Temple's inequality by Wick ordering in three dimensions

A particle in three dimensions has H = −∇² + V with V = 2x⁴ + x²z² + 2z⁴ + 4x² + 4y² + yz/5 + z² (ħ²/2m = 1). E₀ is its lowest energy. Enclose E₀ from the mean and variance of H in a Gaussian.

Bounds are rounded outwards (lower ones down, upper ones up), and energy variances are rounded up. Gaps and percentages come from the rounded numbers as printed.

The ground state is unchanged by every reversal of coordinates that keeps V; let E₁ be the next such level. With V₀ = 81x²/16 + 49y²/16 + 49z²/16,
  V − V₀ = 2(x² + z²/4 − 17/64)² + (15/8)(z² − 49/80)² + (15/16)(y + 8z/75)² + 367z²/750 − 1081/1280
V₀'s first such excited state is the one that grows as y² times its Gaussian, at 9/4 + 7/4 + 7/4 + 7/2 + 7/2 = 51/4, so E₁ ≥ 51/4 − 1081/1280 > 119/10 = ρ. If E₁ ≥ ρ, then (H − E₀)(H − ρ) ≥ 0, so a state of mean energy η < ρ and variance σ² gives Temple's bounds η − σ²/(ρ − η) ≤ E₀ ≤ η.

If a Gaussian φ² gives x the variance α, the Wick powers :x²: = x² − α, :x³: = x³ − 3αx and :x⁴: = x⁴ − 6αx² + 3α² are orthogonal, with ⟨(:xⁿ:)²⟩ = n!αⁿ. Mixed powers are their products. In them, the constant term of Hφ/φ is η and the rest gives σ².

Take φ = e^(−3x²/2 − y² − z²), with variances (1/6, 1/4, 1/4). Then
  Hφ/φ = 2x⁴ + x²z² + 2z⁴ − 5x² + yz/5 − 3z² + 7
    = 2:x⁴: + :x²z²: + 2:z⁴: − (11/4):x²: + (1/5):yz: + (1/6):z²: + 6
  σ² = 2²(1/54) + (1/144) + 2²(3/32) + (11/4)²(1/18) + (1/5)²(1/16) + (1/6)²(1/8) ≤ 0.883
with 48% of that from :x²:. So η = 6 and E₀ ≥ 6 − 0.883/(119/10 − 6) = 34517/5900 > 5.850.

Take φ = e^(−5x²/4 − y² − z²), with variances (1/5, 1/4, 1/4). Then
  Hφ/φ = 2x⁴ + x²z² + 2z⁴ − 9x²/4 + yz/5 − 3z² + 13/2
    = 2:x⁴: + :x²z²: + 2:z⁴: + (2/5):x²: + (1/5):yz: + (1/5):z²: + 1193/200
  σ² = 2²(24/625) + (1/100) + 2²(3/32) + (2/5)²(2/25) + (1/5)²(1/16) + (1/5)²(1/8) ≤ 0.559
with 67% of that from :z⁴:. So η = 1193/200 and E₀ ≥ 1193/200 − 0.559/(119/10 − 1193/200) > 5.870.

So 5.870 ≤ E₀ ≤ 5.965, a gap of 1.6% of the zero-point energy. Numerically (uncertified) E₀ ≈ 5.9411. On the same scale the lower bounds 5.850 and 5.870 miss it by 1.5% and 1.2%, and the upper bounds 6.000 and 5.965 by 0.99% and 0.40%.